Two protons and two neutrons in the 0f7/2 shell with a Gaussian force: bounds on the lowest I = 4, T = 0 level

Two protons and two neutrons occupy one j = 7/2 orbit, a finite basis of 16 states, as in the simplest model of ⁴⁴Ti on a ⁴⁰Ca core. In MeV,
H = −2 n₀ − 1.07 n₁ − 0.53 n₂ − 0.55 n₃ − 0.28 n₄ − 0.56 n₅ − 0.16 n₆ − 1.15 n₇,
where n_J counts the pairs of angular momentum J = 0, …, 7 (isospin 1 for even J, 0 for odd). The pair energies come, scaled and rounded, from an attraction ∝ exp(−r²/μ²) that acts only in even partial waves, with μ = 0.5 in units of the oscillator length. Bound E, the lowest of the five levels with total spin I = 4 and isospin T = 0.

Bounds are rounded outwards (lower ones down, upper ones up), and the certificate's collected terms down. Gaps and percentages come from the printed numbers.

⟨H⟩ depends only on the mean n_J ≥ 0, so minimizing it under any conditions that every state obeys bounds E from below. There are 4·3/2 = 6 pairs, so E ≥ 6·(−2) = −12. Written as a sum over pairs, T² fixes Y = n₀ + n₂ + n₄ + n₆ at T(T + 1)/2 + 3·4·2/8 = 3. Likewise I² fixes X = 2 n₁ + 6 n₂ + 12 n₃ + 20 n₄ + 30 n₅ + 42 n₆ + 56 n₇ at I(I + 1) + 4·2·j(j + 1) = 20 + 126 = 146. These sum rules give −9.42, at n₀ = 3, n₁ = 11/27 and n₇ = 70/27.

The square of the rank-k multipole operator (k = 2, …, 7) can't be negative. Recoupled into pairs, it is G_k = 4 + 2 Σ R_k(J) n_J ≥ 0, with R_k(J) = −8(−1)^J{7/2 7/2 J; 7/2 7/2 k} (a 6j symbol). The isovector one (k ≥ 1) is G′_k = 12 + 2 (Σ_(J even) − 3 Σ_(J odd)) R_k(J) n_J ≥ 0. The SO(5) quasi-spin Casimir gives n₀ = [(4 − v)(18 − v)/4 + t(t + 1)]/8 at seniority v and reduced isospin t. State counting allows (v, t) = (2, 1) and (4, 0), with n₀ = 5/4 and 0, so n₀ ≤ 5/4.

Of these 14 inequalities the minimum violates five. Each step imposes the violated one that raises the bound most. Only the closest runners-up are named, and bounds come from the unrounded minima.
1. Imposing n₀ ≤ 5/4 gives E ≥ −6.83, at n₀ = 5/4, n₁ ≈ 0.6019, n₂ = 7/4 and n₇ ≈ 2.398. In its place, G₅ (which was −2.0) would give −8.47, G₇ (which was −1.4) would give −8.61 and G′₁ (which was −3.8) would give −8.74.
2. G′₁ = 12 − (126 n₀ − 354 n₁ + 102 n₂ − 234 n₃ + 46 n₄ − 18 n₅ − 42 n₆ + 294 n₇)/63 is −1.14 there. Imposing G′₁ ≥ 0 gives E ≥ −6.78, at n₀ = 5/4, n₁ = 37/54, n₂ = 13/8, n₆ = 1/8 and n₇ = 125/54.
Now all 14 hold. For a certificate, subtract the conditions with rounded multipliers, collect terms, and give all 6 pairs the lowest coefficient:
H ≥ H − 1.41 (5/4 − n₀) − 0.0463 G′₁ − 0.846 (Y − 3) − 0.00734 (X − 146)
≥ 1.291 − 1.344 n₀ − 1.345 n₁ − 1.346 n₂ − 0.811 n₃ − 1.239 n₄ − 0.794 n₅ − 1.346 n₆ − 1.345 n₇
≥ 1.291 − 6·1.346 ≥ −6.79. The unrounded certificate, which isn't printed, proves the stronger −6.78.
Leaving out one group at a time, the linear program falls to −7.95 without seniority and to −6.83 without the G′_k, and can spare the even-rank G_k or the odd-rank G_k.

Trial states in this sector bound E from above. One of greatest G₂, with n_J ≈ 0.48, 0.46, 1.83, 0.47, 0.66, 0.08, 0.04, 1.99, gives E ≤ −5.19. The best I = 4, T = 0 vector in 49 determinants (10 ms), with n_J ≈ 1.12, 0.43, 0.55, 0.31, 1.22, 0.66, 0.12, 1.59, gives E ≤ −5.72. The best vector's excess of 1.07 MeV over −6.79 comes from the certificate's terms (multiplier times value in the unrounded state), led by 0.552·0.663 for n₅ (34%), 0.0463·4.43 for G′₁ (19%), 1.41·0.128 for (5/4 − n₀) (17%), 0.535·0.314 for n₃ (16%) and 0.107·1.22 for n₄ (12%). The other 2% is rounding and smaller terms.

For O of the form a†a†a† (T1) or a†a†a (T2), the three-body terms of O†O + OO† ≥ 0 cancel, which leaves 37 matrix conditions on the n_J, of size ≤ 8. Step 2 violates four, above all T2 at rank 5/2 and isospin 3/2. That one implies 16 n₀ + 121 n₁ + 18 n₂ + 113 n₃ + 30 n₄ + 54 n₅ + 62 n₆ − 82 n₇ ≥ 0, where step 2 has −50, and this cut alone gives −6.66. With all 37, a minimum (uncertified) has n_J ≈ 1.25, 0.90, 1.21, 0.02, 0.11, 0.00, 0.43, 2.08.
conditions | E ≥ | gap | time
sum rules | −9.42 | 169% | <1 ms
linear program | −6.78 | 48% | 1 ms
+ T1 | −6.78 | 48% | 30 ms
+ T2 | −6.61 | 41% | 50 ms
Gaps to the upper bound are shares of the 2.19 MeV of binding below −3.53, the mean energy of all T = 0 states. So −6.61 ≤ E ≤ −5.72 MeV, with the lower bound from the T2 row, whose own certificate isn't printed.

Nearby spins have these numbers of levels, two lower bounds and upper bound.
I | levels | linear program | + T1, T2 | E ≤
0 | 3 | −8.04 | −7.58 | −7.51
2 | 4 | −6.81 | −6.73 | −6.36
3 | 2 | −4.97 | −4.75 | −3.61
4 | 5 | −6.78 | −6.61 | −5.72
5 | 2 | −4.95 | −4.65 | −3.61
6 | 5 | −6.62 | −6.41 | −5.38
7 | 2 | −4.76 | −4.49 | −3.68
8 | 3 | −4.64 | −4.38 | −3.88
The lowest T = 0 level lies at or below −7.51. Run on all 11 possible spins, listed or not, the linear program proves that it has I = 0, the least bound among the rest being −6.81 at I = 2.